Casimir bounds for spins 3/2 on a tetrahedron with a dangling site on each vertex

All 8 sites have spin s = 3/2. H = Σ J Sᵢ·Sⱼ over 10 bonds:
J = 2 on 1–2, 1–3, 1–4, 2–3, 2–4, 3–4
J = 1 on 1–5, 2–6, 3–7, 4–8
Bound E₀, the lowest of its 65,536 energies, by splitting H into solvable pieces.

Bounds are rounded outwards (lower ones down, upper ones up). Gaps, the slack and its shares come from the printed numbers.

If H is a sum of pieces, E₀ is at least the sum of their lowest eigenvalues. S(A) sums the spins on the sites A, so S(A)² = Σ s(s+1) + 2Σ Sᵢ·Sⱼ. Two such spins of sizes a and b, coupled to c (written a ⊗ b → c), have S(A)·S(B) = [c(c+1) − a(a+1) − b(b+1)]/2. Images are under the 24 symmetries generated by (3 4)(7 8), (1 2)(5 6) and (2 3)(6 7).

Minimizing each bond, E₀ ≥ −6×2×(3/2)×(3/2 + 1) − 4×(3/2)×(3/2 + 1) = −60. That would need S₁·S(2,3,4,5) = −4×3.75 = −15, below its minimum −10.5.

A star is a site with some of its neighbours. A linear program shares the couplings among stars:
  S₁·S(2,3,4,5) ≥ −(3/2)×(6 + 1) = −10.5; likewise S₂·S(1,3,4,6), S₃·S(1,2,4,7) and S₄·S(1,2,3,8)
Pairs in several pieces get their full J: 2×1 = 2 on 1–2 (and pairs equivalent by symmetry). So E₀ ≥ −4×10.5 = −42. No weights do better: ⟨Sᵢ·Sⱼ⟩ = −2.25 on 1–2, 1–3, 1–4, 2–3, 2–4, 3–4; −3.75 on 1–5, 2–6, 3–7, 4–8 obeys all such inequalities at this energy. But it makes S(1,2,3,4)² = 15 + 2×(−6×2.25) = −12, below its minimum 0.

Adding triangles and tetrahedra:
  S(1,2,3,4)² ≥ 0
  S₁·S₅ ≥ −(3/2)×(3/2 + 1) = −3.75; likewise S₂·S₆, S₃·S₇ and S₄·S₈
Subtract the squares' s(s+1) terms, 4×3.75 = 15. So E₀ ≥ −4×3.75 − 15 = −30. Bicliques such as S(1,2)·S(3,4) gain nothing.

S(A)², S(B)² and S(A)·S(B) commute, so mixed pieces are solvable too, bonded or not:
  (5/8) S₁·S(2,3,4,5) + (15/128) S(2,3,4,5)² is least at 3/2 ⊗ 4 → 5/2: (5/8)×(−15/2) + (15/128)×20 = −75/32 [4 images]
  −(15/64) S₅·S(2,3,4) + (9/128) S(2,3,4)² is least at 3/2 ⊗ 5/2 → 4: −(15/64)×(15/4) + (9/128)×(35/4) = −135/512 [4 images]
  (3/8) S₁·S₅ ≥ −(3/8)×(3/2)×(3/2 + 1) = −45/32; likewise S₂·S₆, S₃·S₇ and S₄·S₈
Pairs in several pieces get their full J: 2×5/8 + 2×15/64 + 2×9/64 = 2 on 1–2; 5/8 + 3/8 = 1 on 1–5; 15/64 − 15/64 = 0 on 1–6 (and pairs equivalent by symmetry). Subtract the squares' s(s+1) terms, (87/32)×(15/4) = 1305/128. So E₀ ≥ −4×75/32 − 4×135/512 − 4×45/32 − 1305/128 = −105/4.

Any state's mean energy bounds E₀ from above. A collinear state with 3, 4, 5, 6 down frustrates 1–2, 3–4 and gives −4×4.5 − 4×2.25 + 2×4.5 = −18. In a coupled state Sᵢ acts as gᵢS(A) (projection theorem), with g = 1 at first. Joining A to B adds the energy K times the product S(A)·S(B), where K = Σ J gᵢgⱼ over the bonds between them:
  Align S(1,8) to 3: g = 1/2.
  Align S(2,7) to 3: g = 1/2.
  Align S(3,6) to 3: g = 1/2.
  Align S(4,5) to 3: g = 1/2.
  S(2,7) with S(3,6), 3 ⊗ 3 → 0: product (0 − 12 − 12)/2 = −12, K = 2×(1/2)×(1/2) + 2×1×(1/2)×(1/2) = 1, energy −12.
  S(1,8) with S(4,5), 3 ⊗ 3 → 0: product (0 − 12 − 12)/2 = −12, K = 2×(1/2)×(1/2) + 2×1×(1/2)×(1/2) = 1, energy −12.
So E₀ ≤ −2×12 = −24, with S = 0.

method | certified E₀ | relative gap to −24.951
10 bonds | ≥ −60.000 | 140%
+ 44 stars | ≥ −42.000 | 68%
+ 5 triangles and tetrahedra | ≥ −30.000 | 20%
+ 3 bicliques | ≥ −30.000 | 20%
12 pieces as above | ≥ −26.250 | 5.2%
SDP, ⟨O†O⟩ ≥ 0 for O linear in the spins (4 moments, <0.1 s) | ≥ −30.001 | 20%
SDP, O quadratic (36 moments, <0.1 s) | ≥ −25.391 | 1.8%
collinear | ≤ −18.000 | 28%
coupled | ≤ −24.000 | 3.8%
matrix-product state (24 multiplets kept, S = 0, 0.5 s) | ≤ −24.951 | 0

Uncertified ⟨Sᵢ·Sⱼ⟩, averaged over images, in the matrix-product state (coupled state in brackets): −1.02 (−1.00) on 1–2, −3.17 (−3.00) on 1–5. The last split's slack, −24.951 + 26.25 = 1.299, divides among its pieces by how far their means in that state (from unrounded correlations) exceed their minima:
piece | mean | minimum | share with images
0.375 S₁·S₅ | −1.188 | −45/32 | 67%
0.625 S₁·S(2,3,4,5) + (15/128) S(2,3,4,5)² | −2.277 | −75/32 | 21%
−(15/64) S₅·S(2,3,4) + (9/128) S(2,3,4)² | −0.224 | −135/512 | 12%